Bosons with pair hopping on the three-leg ladder at filling 1

Each site of the infinite three-leg ladder (A sites on the middle leg, B sites on the outer two) holds any number of bosons, n = b†b. An A site (1/3 of all) has 2 middle bonds and 2 rung bonds, and a B site has 2 outer bonds and 1 rung bond.
H = −Σ_middle K_ij − Σ_outer K_ij − ½ Σ_rung K_ij + Σ u_i, with K_ij = b_i†b_j + 0.1b_i†²b_j² + h.c. and u = n(n − 1).
Bound e, the lowest energy per site at mean density ⟨n⟩ = 1.

Bounds and percentage ranges are rounded outwards (lower ends down, upper ends up). Gaps and other percentages come from the printed numbers.

Anderson's bound writes H as a sum of overlapping cluster Hamiltonians h, each at least its lowest level. A chemical potential handles the density: replacing u by v = u + 1.7n shifts e by 1.7. Each h conserves N = Σ n, so small N can be diagonalized (levels at or near the minimum are rounded down, to certified floors). For the tail of large N, h is bounded by a sum of one-site floors, since K_ij ≤ κ_i + κ_j with κ = 0.9n + 0.1n².
A middle bond has h = −K₁₂ + (1/3)(v₁ + v₂). On |1, 1⟩, |2, 0⟩ (symmetrized) it is [17/15, −2; −2, 1.6]. For N = 0…4 the lowest levels are 0, −0.433, −0.6469, −0.631, −0.383. For whole n the floor is (7/30)n² − (2/3)n ≥ 0.6n − 1.7 on each end, so h ≥ 0.6N − 3.4, which is at least −0.4 from N = 5 on.
An outer bond has h = −K₁₂ + 0.4(v₁ + v₂). On |1, 1⟩, |2, 0⟩ (symmetrized) it is [1.36, −2; −2, 1.96]. For N = 0…3 the lowest levels are 0, −0.32, −0.3624, −0.11. For whole n the floor is 0.3n² − 0.62n ≥ 0.3n − 0.64 on each end, so h ≥ 0.3N − 1.28, which is at least −0.08 from N = 4 on.
A rung bond, from A to B, has h = −½K₁₂ + (1/6)v₁ + 0.2v₂. On |0, 2⟩, |1, 1⟩, |2, 0⟩ it is [1.08, −½√2, −0.1; −½√2, 187/300, −½√2; −0.1, −½√2, 0.9]. For N = 0…3 the lowest levels are 0, −0.189, −0.2549, −0.19. For whole n the floor is (7/60)n² − (1/3)n ≥ 0.2n − 0.6 on A and 0.15n² − 0.31n ≥ 0.2n − 0.42 on B, so h ≥ 0.2N − 1.02, which is at least −0.22 from N = 4 on.
So e ≥ −1.7 + 1/3 × (−0.6469) + 2/3 × (−0.3624) + 2/3 × (−0.2549) ≥ −2.328.

For the star of bonds around an A site, let h be 0.65u + 0.73n at the centre, plus the mean of 0.31u + 0.54n − K over its 2 middle neighbours, plus the mean of 0.34u + 0.36n − 0.7K over its 2 rung neighbours. For N = 0…9 the lowest levels are 0, −0.414, −0.708, −0.917, −1.053, −1.1194, −1.1194, −1.054, −0.923, −0.727, and none is below −0.467 from there to N = 12. For whole n the floor is 0.48n² − 1.45n ≥ 0.3n − 1.58 on the centre, 0.105n² − 0.335n ≥ 0.3n − 0.96 on each of 2 tips and 0.135n² − 0.305n ≥ 0.3n − 0.67 on each of 2 tips, so h ≥ 0.3N − 4.84, which is at least −0.94 from N = 13 on.
For the star of bonds around a B site, let h be 0.49u + 0.66n at the centre, plus the mean of 0.34u + 0.67n − K over its 2 outer neighbours, plus 0.02u + 0.12n − 0.15K for its rung neighbour. For N = 0…7 the lowest levels are 0, −0.252, −0.387, −0.4399, −0.44, −0.402, −0.332, −0.23, and none is below −0.100 from there to N = 16. For whole n the floor is 0.375n² − 0.865n ≥ 0.06n − 0.55 on the centre, 0.12n² − 0.285n ≥ 0.06n − 0.225 on each of 2 tips and 0.005n² − 0.035n ≥ 0.06n − 0.45 on one tip, so h ≥ 0.06N − 1.45, which is at least −0.43 from N = 17 on.
The stars add up to H with u replaced by u + 1.51n, so e ≥ −1.51 + 1/3 × (−1.1194) + 2/3 × (−0.44) ≥ −2.177.

Trial states bound e from above. The best Gutzwiller product of one-site states that was found has probabilities P(0), P(1), … ≈ 0.337, 0.448, 0.177, 0.034, 0.004, <0.001, … with |⟨b⟩| = 0.95 on B, and 0.249, 0.434, 0.240, 0.065, 0.011, 0.001, <0.001, … with |⟨b⟩| = 1.06 on A. From its unrounded amplitudes, on-site energy 0.7491 and hopping −2.8076 give e ≤ −2.058. Products of clusters of 2 sites, holding 1/2 of the middle bonds and 1/2 of the outer bonds, give −2.067. Matrix-product states of bond dimension 2, 4, 8 and 12 give −2.078, −2.091, −2.095 and −2.096.

In the table, a cluster's bonds first have equal weights within a class, each with its share of its ends. Then each u, n and bond gets its own weight. The chemical potential is optimized for every entry. Sectors up to the listed N (lower for a row's smaller clusters) are certified one by one, on symmetric states, which hold the lowest level by Perron–Frobenius. An asterisk means that the tail's floor is reached, so a higher N could do better. Gaps from the reweighted bounds to −2.096 are relative to T = 2.79, the size of the hopping energy in the matrix-product state.
clusters | sites | N ≤ | states in the largest sector | e ≥ (equal) | e ≥ (reweighted) | gap | seconds
bonds | 2, 2, 2 | 24 | 25 | −2.328 | −2.326 | 8.2% | 0.2
4-rings | 4 | 10 | 146 | −2.199 | −2.199 | 3.7% | 0.08
stars | 5, 4 | 26 | 7840 | −2.181 | −2.177* | 2.9% | 4
two 4-rings on one bond | 6, 6 | 15 | 7872 | −2.164 | −2.151 | 2.0% | 2
sections 2 sites long | 6 | 15 | 3936 | −2.177 | −2.177 | 2.9% | 0.4

Once averaged over the lattice's symmetries, a state has the same ⟨n⟩, ⟨u⟩ and ⟨K⟩ throughout each class, and reweighting exploits that. The optimum of the equally weighted two 4-rings on one bond has these uncertified averages (leaving out a cluster whose bonds' best weights are nearly 0, where any missing share lies):
part | averages | its best share of the class's u or K
α: 2 A sites of degree 2 | ⟨n⟩ = 1.15, ⟨u⟩ = 0.86 | 0.34
β: 1 A site of degree 3 | ⟨n⟩ = 1.18, ⟨u⟩ = 0.93 | 0.65
γ: 2 B sites of degree 2 | ⟨n⟩ = 0.91, ⟨u⟩ = 0.50 | 0.39
δ: 1 B site of degree 3 | ⟨n⟩ = 0.92, ⟨u⟩ = 0.51 | 0.61
2 middle bonds α–β | ⟨K⟩ = 2.46 | 1.00
2 rung bonds α–γ | ⟨K⟩ = 2.09 | 0.19
1 rung bond β–δ | ⟨K⟩ = 2.10 | 0.80
2 outer bonds δ–γ | ⟨K⟩ = 1.90 | 1.00
After reweighting, ⟨u⟩ = 0.87 on A sites, ⟨u⟩ = 0.53 on B sites, ⟨K⟩ = 2.41 on middle bonds, ⟨K⟩ = 2.12 on rung bonds and ⟨K⟩ = 1.93 on outer bonds. Leaving the weights of n, of u or of the bonds unoptimized gives −2.160, −2.164 or −2.163. With all weights free, also making equivalent sites agree on every P(n) up to n = 4 adds nothing visible. Thus −2.151 ≤ e ≤ −2.096, and the Gutzwiller bound is too high by 1.3% to 3.4% of T.

With the hopping scaled by s, using reweighted sections 2 sites long:
s | e ≥ | Gutzwiller e ≤ | its largest |⟨b⟩|
1/4 | −0.257 | −0.144 | 0.86
1/2 | −0.832 | −0.709 | 0.99
3/4 | −1.490 | −1.367 | 1.04
5/4 | −2.878 | −2.767 | 1.09
As e is concave in s, the true hopping energy at s = 1 is at least (−2.878 + 2.096)/0.25 = −3.128 and at most (−2.096 + 0.832)/0.5 = −2.528.